Branching on symmetry in a 2-RDM bound: the π and unpaired electrons of triplet selenium dioxide

Triplet selenium dioxide (O₂Se, SMILES O=[Se]=O, with its heavy atoms numbered from the left). It lies in the yz plane. Bond lengths in Å: Se–O3 1.62. We keep 6 electrons in 6 localized ROHF/def2-SVP orbitals of the triplet, and freeze the other 44. Filled in the mean field: 1 = px(O1), 2 = πx(Se–O3). Half filled: 3 = p(O1), 4 = πx*(Se–O3). Empty: 5 = outer πx(O1–Se), 6 = outer πx(Se–O3). Outer orbitals lie beyond the valence shells.

H = Σ h_pq E_pq + ½ Σ (pq|rs)(E_pq E_rs − δ_qr E_ps), where E_pq = a_p†a_q + b_p†b_q, and a and b annihilate up and down electrons. Our bounds are for this finite model, defined by these rounded integrals, with h_pq = h_qp, (pq|rs) = (qp|rs) = (rs|pq) and all others zero. Repulsion integrals under 12 were replaced by their mean field. All energies are in millihartree.
h11 = −2727, h22 = −2096, h33 = −2722, h44 = −1890, h55 = −1354, h66 = −975, h12 = −26, h14 = 142, h15 = 330, h16 = 59, h24 = 13, h25 = −76, h26 = 110, h45 = −193, h46 = −81, h56 = 2
(11|11) = 717, (11|22) = 226, (11|33) = 657, (11|44) = 301, (11|55) = 576, (11|66) = 248, (22|22) = 540, (22|33) = 230, (22|44) = 399, (22|55) = 246, (22|66) = 476, (33|33) = 739, (33|44) = 293, (33|55) = 538, (33|66) = 248, (44|44) = 392, (44|55) = 307, (44|66) = 377, (55|55) = 502, (55|66) = 260, (66|66) = 447
(13|13) = 34, (14|14) = 43, (15|15) = 129, (24|24) = 125, (26|26) = 86, (35|35) = 15, (45|45) = 34, (46|46) = 65, (56|56) = 20
(11|14) = −115, (11|15) = −171, (11|16) = −30, (11|24) = 41, (11|25) = 29, (11|45) = 100, (11|46) = −13, (11|56) = 61, (22|12) = −21, (22|14) = 41, (22|24) = −125, (22|26) = −91, (22|45) = −27, (22|46) = 85, (22|56) = −48, (33|14) = −103, (33|15) = −163, (33|16) = −29, (33|24) = 33, (33|25) = 25, (33|45) = 88, (33|56) = 54, (44|14) = 25, (44|15) = −13, (44|26) = −56, (44|56) = −21, (55|14) = −73, (55|15) = −122, (55|16) = −25, (55|24) = 41, (55|25) = 19, (55|45) = 71, (55|46) = −12, (55|56) = 42, (66|12) = −15, (66|14) = 31, (66|24) = −93, (66|25) = 12, (66|26) = −84, (66|45) = −17, (66|46) = 66, (66|56) = −39
(12|24) = 25, (12|46) = −16, (13|35) = −12, (14|15) = 56, (14|45) = −25, (14|56) = −23, (15|16) = 20, (15|45) = −39, (15|56) = −22, (16|24) = −17, (16|46) = 14, (24|25) = −15, (24|26) = 60, (24|45) = 15, (24|46) = −74, (24|56) = 20, (25|26) = −16, (26|46) = −45, (26|56) = 13, (45|56) = 15, (46|56) = −13

We want a narrow window on the energy E of the lowest triplet. Does symmetry help more than further positivity conditions? The variational 2-RDM (two-electron reduced density matrix) lower bound, or bootstrap, is a semidefinite program. Its unknowns are the one- and two-body moments (expectation values), and it minimizes ⟨H⟩ under conditions that the true state meets. The moments that it finds, the minimizer, need not be those of any state. They can be taken real, and averaged over spin rotations and the changes of orbitals' signs that leave H unchanged. For an open shell, averaging over rotations makes the program smaller but the bound weaker. We start with the sum rules ⟨N⟩ = 6, ⟨E_pq N⟩ = 6⟨E_pq⟩ and ⟨S²⟩ = 2, and with ⟨O†O⟩ ≥ 0 for every O that removes two electrons (the P condition), adds two (Q) or moves one (G). Our plan from the start is to branch on a symmetry. In the first step we compare that with some cheap conditions, and then we set a target for the gap. At each later step we try further conditions, going on to larger ones, up to a limit, if none gains much. We shortlist them by their results, and from that list keep the cheapest that meets the target, or else the cheapest that gains at least three quarters as much as the best.

For orbital 1, say, α1 = a1†a1, β1 = b1†b1, α1′ = 1 − α1, n1 = E11, m1 = 2 − n1, q1 = n1 − 1, S1 is its spin, and z1, s1 and d1 project on zero, single and double occupation. A configuration lists the number of electrons in each orbital. The upper bound comes from a trial state, here the lowest triplet eigenvector, at −8858.229. Its main configurations, with their weights rounded down, are 221100 98.3%, 211101 0.55%, 021120 0.29%, 201102 0.16%, 201201 0.16%, 121110 0.10%. Numbers are computed in floating point unless they are called proved. Proved bounds are rounded outwards. Unproved energies and gains can be off by 1 in their last digit, as we round them so that they add up. Working uses the printed numbers, an expectation value given without working uses the unrounded moments, and a 0 may be a small number rounded.

Step 1. P, Q and G give −8862.789, which leaves a gap of 4.560. We show a few of the moments, rounded, in units of 10⁻⁴. We mostly pick ones that differ a lot from the trial state's, or that a test below depends on.
moment | meaning | trial state | minimizer
d6 | outer πx(Se–O3) doubly occupied | 22 | 50
m1 | holes in px(O1) | 101 | 309
q3 | excess electrons in p(O1) | 0 | 294
s3 | p(O1) singly occupied | 10000 | 9705
S3·S6 | spin correlation of p(O1) and outer πx(Se–O3) | 13 | 33
E41 | an electron from px(O1) to πx*(Se–O3) | −26 | 90
E62 | an electron from πx(Se–O3) to outer πx(Se–O3) | 42 | 37
Against the trial state, the minimizer changes the terms of H that move no electrons by +8.59. Among the others, it saves most on moving an electron from px(O1) to πx*(Se–O3) (−2.51), then an electron from πx(Se–O3) to outer πx(Se–O3) (−2.16), then a pair from πx(Se–O3) to outer πx(Se–O3) (−1.96).

To find the numbered tests, we scan thousands of simple inequalities at the minimizer, and pick a few that it breaks, favouring short ones with a large estimated gain. For contrast, we sometimes add one that it meets.

(1) The spin of p(O1) can couple to outer πx(Se–O3) only while that holds one electron, and S3·S6 is −¾ in a singlet and ¼ in a triplet. So S3·S6 ≤ ¼ s6.
⟨¼ s6 − S3·S6⟩ = ¼(48) − 33 = −21, which is impossible. The trial state gives 6.7.

Erdahl's T1 condition is ⟨O†O + OO†⟩ ≥ 0 for any sum O of products of three annihilators. The three-body terms cancel. T2 is like T1, but for products of a creator followed by two annihilators. T2′ extends T2 by letting each of its two squares add its own single annihilators, on any of the same orbitals, to O. Braces limit O to some orbitals. Three sets in braces give the orbitals for each of O's three factors. Doublet or quartet limits O to that spin. We can ask that a few orbitals have a positive reduced density matrix, with only the electron numbers and spins that the other orbitals can complete. Its higher moments are new unknowns, shared with any other condition on those orbitals.
A condition's cost is its number of Lagrange multipliers: one for an equation or inequality, and r(r + 1)/2 for each spin block with r rows, which makes 2034 for P, Q and G. Its least eigenvalue is that of its matrix at the current minimizer, in the moments' units, with a row for each distinct product of operators. Its gain is the rise in the bound when we add it and solve again. A density matrix has a row for each allowed state. Higher moments are chosen to make the least eigenvalue as large as possible, even where kept conditions share them.
To search for good orbitals for a type of condition, we estimate the gains of many choices, solve with up to three of the most promising, and list the best. Other candidates may just take the orbitals of a numbered test. In all we solve with 10 conditions, and list 5.
condition | cost | least eigenvalue | gain
density matrix of {3,6} | 15 | −10 | 0.184
(1) for every choice of orbitals | 30 | – | 0.300
quartet T2 on {2,4,6} | 45 | −22 | 0.229
doublet T1 on {2,6}{2,4,6}{1,2,3,6} | 253 | −39 | 0.830
T2′ on {4,5,6}†{2}{1,2,4} | 346 | −9.8 | 0.395

Now consider symmetry. Every term of H changes the number of electrons in {3} by an even amount, so an eigenstate can be taken to have a definite parity there, which is that of the number of singly occupied orbitals.
{3} is odd in the trial state, which requires −1 + s3 = 0. The minimizer has ⟨−1 + s3⟩ = −10000 + 9705 = −295, which shows that it mixes in the other parity.

We can add the density matrix of such a set with both parities, or branch: solve once with only its even states and once with only its odd ones, and take the lower of the two bounds.
orbitals | both parities | even | odd | gain
{3} | −8862.789 | −8838.738 | −8861.380 | 1.409
As planned, we branch on {3}, which gains more than the best of the conditions above, though we put a low cap on their cost. Adding all of T1 instead would gain 2.823 at a cost of 2695. The even branch is already above the trial state, so only the odd one needs more work, and its gap is 3.151. We set a target of 0.5. From now on, a density matrix keeps only the states that can occur in that branch.

Step 2.
moment | meaning | trial state | minimizer
m1n6 | holes in px(O1) times electrons in outer πx(Se–O3) | 7 | 121
m2n6 | holes in πx(Se–O3) times electrons in outer πx(Se–O3) | 172 | 249
n5n6 | electrons in outer πx(O1–Se) times electrons in outer πx(Se–O3) | 4 | 117
S3·S4 | spin correlation of p(O1) and πx*(Se–O3) | 2469 | 2492
E62 | an electron from πx(Se–O3) to outer πx(Se–O3) | 42 | 43

(2) X = α4 + α6 − α2′ takes integer values, so X(X − 1) ≥ 0.
⟨½X(X − 1)⟩ = ⟨α2′ − α2′α4 − α2′α6 + α4α6⟩ = 82 − 66 − 61 + 18 = −27, which is impossible. The trial state gives 2.

(3) While p(O1) holds one electron, the other orbitals have spin ½ or 3/2, to make 1 in all. Then S3·S = ½(S² + S3² − (S − S3)²) is 1 or −½. So S3·S ≤ s3.
⟨S3·S⟩ = ⟨¾ s3 + S1·S3 + S2·S3 + S3·S4 + S3·S5 + S3·S6⟩ = ¾(10000) + 19 + 36 + 2492 + 17 + 27 = 10091
⟨s3 − S3·S⟩ = 10000 − 10091 = −91, which is impossible. The trial state gives 2.6.

We solve with 15 conditions, and list 9.
condition | cost | least eigenvalue | gain
(3) alone | 1 | – | 0.512
(2) alone | 1 | – | 0.518
(2) for every choice of orbitals | 20 | – | 0.590
T1 on {2,4,6} | 37 | −28 | 0.663
T2′ on {4,6} | 81 | −23 | 0.137
T1 on {3}{1,2,5,6}{1,2,5,6} | 157 | −37 | 0.697
quartet T1 | 210 | −30 | 0.930
doublet T1 on {2,6}{2,4,6}{1,2,3,6} | 253 | −37 | 0.672
T2 on {2,3,6}†{2,6}{2,4,6} | 345 | −40 | 0.712
We keep quartet T1, and the gap falls to 2.221.

Step 3.
moment | meaning | trial state | minimizer
d6 | outer πx(Se–O3) doubly occupied | 22 | 38
n5n6 | electrons in outer πx(O1–Se) times electrons in outer πx(Se–O3) | 4 | 72
S2·S3 | spin correlation of πx(Se–O3) and p(O1) | 14 | 33
S3·S6 | spin correlation of p(O1) and outer πx(Se–O3) | 13 | −58
E62² | a pair from πx(Se–O3) to outer πx(Se–O3) | −821 | −968

(4) This tests the spins and occupations of πx(Se–O3), p(O1) and outer πx(Se–O3) with the T2 operators u = b3†b2a6, v = a3†a2a6 and w = b3†a2b6, writing (u,v) for ⟨u†v + vu†⟩.
(u,u) = ⟨β2β3′α6 + β2′β3α6′⟩ = ⟨α6 + β2′β3 − β2′α6 − β3α6⟩ = 65 + 30 − 56 − 52 = −13, which is already impossible
(v,v) = ⟨α2α3′α6 + α2′α3α6′⟩ = ⟨α6 + α2′α3 − α2′α6 − α3α6⟩ = 65 + 30 − 49 − 13 = 33
(w,w) = ⟨α2β3′β6 + α2′β3β6′⟩ = ⟨β6 + α2′β3 − α2′β6 − β3β6⟩ = 65 + 52 − 56 − 13 = 48
(u,v) = ⟨a2†b3†b2a3⟩ = −22
(u,w) = ⟨−a2†b6†b2a6⟩ = 7
(v,w) = ⟨a3†b6†b3a6⟩ = 38
For O = 2u + v − w, (O,O) = 4(−13) + 33 + 48 + 4(−22) − 4(7) − 2(38) = −163, which is impossible. The trial state gives 55.

(5) The spin of outer πx(Se–O3) can't pair fully with p(O1) and πx*(Se–O3) at once. They have spin j ≤ 1, and its product with a spin ½ is at least −(j + 1)/2. So S6·(S3 + S4) ≥ −s6.
⟨s6 + S3·S6 + S4·S6⟩ = 55 + (−58) + (−28) = −31, which is impossible. The trial state gives 61.

A triangle inequality says that the probabilities of an occupation pattern on three spin orbitals and of its opposite have a nonnegative sum.
We solve with 20 conditions, and list 11.
condition | cost | least eigenvalue | gain
(4) with any coefficients | 6 | −29 | 0.003
density matrix of {3,4,6} | 25 | −3.0 | 0.049
quartet T1 on {1,2,3,4,5} | 55 | 1.4 | 0.000
(5) for every choice of orbitals | 60 | – | 0.002
T2′ on {2,4} | 81 | −5.8 | 0.024
(4) for every choice of orbitals | 120 | – | 0.003
T1 on {6}{2,4}{1,2,4,5,6} | 120 | −16 | 0.556
T2 on {1,5,6}†{3}{1,5,6} | 216 | −31 | 0.186
T1 on {1,2,4,6} | 220 | −17 | 0.454
T2 on {2,3,6}†{2,6}{2,4,6} | 345 | −34 | 0.097
all triangle inequalities | 440 | −13 | 0.004
The last addition has cut the gain of T2 on {2,3,6}†{2,6}{2,4,6} from 0.712 to 0.097. We keep T1 on {6}{2,4}{1,2,4,5,6}, and the gap falls to 1.665.

Step 4.
moment | meaning | trial state | minimizer
z1 | px(O1) empty | 42 | 48
S1·S3 | spin correlation of px(O1) and p(O1) | 0 | 15
S3·S6 | spin correlation of p(O1) and outer πx(Se–O3) | 13 | −37
E51 | an electron from px(O1) to outer πx(O1–Se) | 36 | 39
E62² | a pair from πx(Se–O3) to outer πx(Se–O3) | −821 | −871
Against the trial state, the minimizer changes the terms of H that move no electrons by +1.74. Among the others, it saves most on moving an electron from px(O1) to outer πx(O1–Se) (−0.81), then a pair from πx(Se–O3) to outer πx(Se–O3) (−0.43), then a pair from px(O1) to outer πx(O1–Se) (−0.42).

(6) An orbital that is empty or doubly occupied acts as a spin ½ (Anderson's pseudospin), which adding a pair flips. W = ¼[(n4 − 1)(n5 − 1) − (E45² + E54²)] is a product of the pseudospins of πx*(Se–O3) and outer πx(O1–Se). It is ¼ or −¾ if neither is singly occupied, and otherwise 0. So W ≤ ¼(1 − s4).
⟨¼(1 − s4) − W⟩ = ⟨¼ + ¼ q4 − ¼ s4 − ¼ q4n5 + ½ E54²⟩ = 2500 + ¼(35) − ¼(9954) − ¼(−3) + ½(−26) = 8, so it holds. The trial state gives 15.5.

(7) The spin of p(O1) can couple to px(O1) only while that holds one electron. So S1·S3 ≤ ¼ s1.
⟨¼ s1 − S1·S3⟩ = ¼(17) − 15 = −10.75, which is impossible. The trial state gives 4. Mixing in 10.75/14.75 ≈ 73% of the trial state would repair it, so alone it can close at most that much of the gap.

We solve with 13 conditions, and list 8.
condition | cost | least eigenvalue | gain
(7) alone | 1 | – | 0.032
density matrix of {1,3} | 4 | −11 | 0.032
T2′ on {1,3} | 81 | −12 | 0.022
T2 on {1,5,6}†{3}{1,5,6} | 216 | −31 | 0.186
T1 on {1,4,5,6} | 220 | −14 | 0.426
T1 on {1,2,4,6} | 220 | −4.4 | 0.070
T1 on {1,5}{1,5,6}{3,4,5,6} | 328 | −26 | 0.497
all triangle inequalities | 440 | −1.9 | 0.006
We keep T1 on {1,4,5,6}, and the gap falls to 1.239.

Step 5.
moment | meaning | trial state | minimizer
m1m2 | holes in px(O1) times holes in πx(Se–O3) | 4 | 63
m2n5 | holes in πx(Se–O3) times electrons in outer πx(O1–Se) | 11 | 73
S1·S3 | spin correlation of px(O1) and p(O1) | 0 | 14
E51 | an electron from px(O1) to outer πx(O1–Se) | 36 | 39
E31E63 | electrons from px(O1) to p(O1) and from p(O1) to outer πx(Se–O3) | −13 | −317

(8) This tests the amplitude for moving an electron from px(O1) to outer πx(O1–Se) with the T1 operators u = a1b3a5, v = b1a3a5, w = a1b1a3 and x = a3a5b6.
(u,u) = ⟨α1β3α5 + α1′β3′α5′⟩ = ⟨α1′ − α1′β3 − α1′α5 + β3α5⟩ = −1, which is already impossible
(v,v) = ⟨β1α3α5 + β1′α3′α5′⟩ = ⟨β1′ − β1′α3 − β1′α5 + α3α5⟩ = 8
(w,w) = ⟨α1β1α3 + α1′β1′α3′⟩ = ⟨α3 + α1′β1′ − α1′α3 − β1′α3⟩ = 4993
(x,x) = ⟨α3α5β6 + α3′α5′β6′⟩ = ⟨1 − α3 − α5 − β6 + α3α5 + α3β6 + α5β6⟩ = 4963
(u,v) = ⟨−a1†b3†b1a3⟩ = 9
(u,w) = ⟨a5†b3†b1a3⟩ = 137
(u,x) = ⟨−a3†b6†b3a1⟩ = 105
(v,w) = ⟨−a5†a1β1′ + a5†a1α3⟩ = −58
(v,x) = ⟨−b6†b1 + b6†b1α3 + b6†b1α5⟩ = −53
(w,x) = ⟨a5†b6†b1a1⟩ = −104
For O = 20u − 11v − w − x, (O,O) = 400(−1) + 121(8) + 4993 + 4963 − 440(9) − 40(137) − 40(105) + 22(−58) + 22(−53) + 2(−104) = −5766, which is impossible. The trial state gives 9516.

We solve with 19 conditions, and list 10.
condition | cost | least eigenvalue | gain
T1 on {3}{1,5}{1,6} | 34 | −21 | 0.124
T2′ on {1,3} | 81 | −12 | 0.017
T2 on {1,5,6}†{3}{1,5,6} | 216 | −32 | 0.185
T1 on {1,3,5,6} | 220 | −25 | 0.156
T1 on {1,5}{1,5,6}{3,4,5,6} | 328 | −25 | 0.156
all triangle inequalities | 440 | −2.5 | 0.004
T1 on {4,5}{1,2,6}{1,4,5,6} | 451 | −8.6 | 0.275
T2′ on {1,3,5} | 606 | −23 | 0.091
T1 on {1,2,4}{4,5,6}{1,2,5,6} | 721 | −10 | 0.534
T1 on {1,2,4,5,6} | 875 | −11 | 0.602
We keep T1 on {1,2,4}{4,5,6}{1,2,5,6}, and the gap falls to 0.705.

Step 6.
moment | meaning | trial state | minimizer
S1·S3 | spin correlation of px(O1) and p(O1) | 0 | 14
S2·S3 | spin correlation of πx(Se–O3) and p(O1) | 14 | −8
S3·S5 | spin correlation of p(O1) and outer πx(O1–Se) | 2 | 16
E51 | an electron from px(O1) to outer πx(O1–Se) | 36 | 39
E31E63 | electrons from px(O1) to p(O1) and from p(O1) to outer πx(Se–O3) | −13 | −326

(9) This tests the amplitude for moving an electron from px(O1) to outer πx(O1–Se) with the T1 operators u = a1b3a5, v = b1a3a5, w = a1b1a3 and x = b3a5a6.
(u,u) = ⟨α1β3α5 + α1′β3′α5′⟩ = ⟨α1′ − α1′β3 − α1′α5 + β3α5⟩ = −1, which is already impossible
(v,v) = ⟨β1α3α5 + β1′α3′α5′⟩ = ⟨β1′ − β1′α3 − β1′α5 + α3α5⟩ = 9
(w,w) = ⟨α1β1α3 + α1′β1′α3′⟩ = ⟨α3 + α1′β1′ − α1′α3 − β1′α3⟩ = 4992
(x,x) = ⟨β3α5α6 + β3′α5′α6′⟩ = ⟨1 − β3 − α5 − α6 + β3α5 + β3α6 + α5α6⟩ = 4942
(u,v) = ⟨−a1†b3†b1a3⟩ = 10
(u,w) = ⟨a5†b3†b1a3⟩ = 132
(u,x) = ⟨−a6†a1 + a6†a1β3 + a6†a1α5⟩ = −55
(v,w) = ⟨−a5†a1β1′ + a5†a1α3⟩ = −55
(v,x) = ⟨−a6†b3†b1a3⟩ = 108
(w,x) = 0
For O = 20u − 13v − w + x, (O,O) = 400(−1) + 169(9) + 4992 + 4942 − 520(10) − 40(132) + 40(−55) + 26(−55) − 26(108) − 2(0) = −5863, which is impossible. The trial state gives 9854. So alone it can close at most 5863/15717 ≈ 37% of the gap.

We solve with 14 conditions, and list 9.
condition | cost | least eigenvalue | gain
(9) alone | 1 | – | 0.065
T1 on {3}{1,2,5}{1,5,6} | 126 | −25 | 0.174
density matrix of {1,3,5,6} | 196 | −1.6 | 0.204
T2 on {1,5,6}†{3}{1,5,6} | 216 | −30 | 0.186
T1 on {1,3,5,6} | 220 | −25 | 0.168
T2′ on {1,3,6} | 606 | −20 | 0.094
T1 on {1,2,3,5,6} | 875 | −26 | 0.177
T1 on {1,2,4,5,6} | 875 | −1.4 | 0.068
all of T1 | 2695 | −26 | 0.282
We keep all of T1, and the gap falls to 0.423.

That meets the target. Without branching, the same additions and the density matrix of {3} with both parities would leave 1.737. For comparison, the odd branch would leave 0.423 with all of T1 at a cost of 2695, or 0.033 with all of T2′ at a cost of 30201.

For the member of the multiplet with Sz = S, which S₊ annihilates, instead of the average over rotations, P, Q and G alone would cost 5772 and leave an energy gap of 0.590.

For the conditions that we kept, the Lagrange multipliers write H as a constant plus terms with nonnegative expectation values (a sum-of-squares certificate, too long to print). Rounding them and the trial state, checking in exact arithmetic and rounding the result outwards proves that the even branch is at least −8838.739, and that −8858.653 ≤ E ≤ −8858.229.
Evaluating the certificate in the trial state shows where the remaining gap is, rounded so as to add up: 0.011 in P, 0.021 in Q, 0.143 in G, 0.015 in quartet T1, 0.036 in T1 on {1,2,4}{4,5,6}{1,2,5,6} and 0.197 in all of T1. The other conditions have under 0.001 each.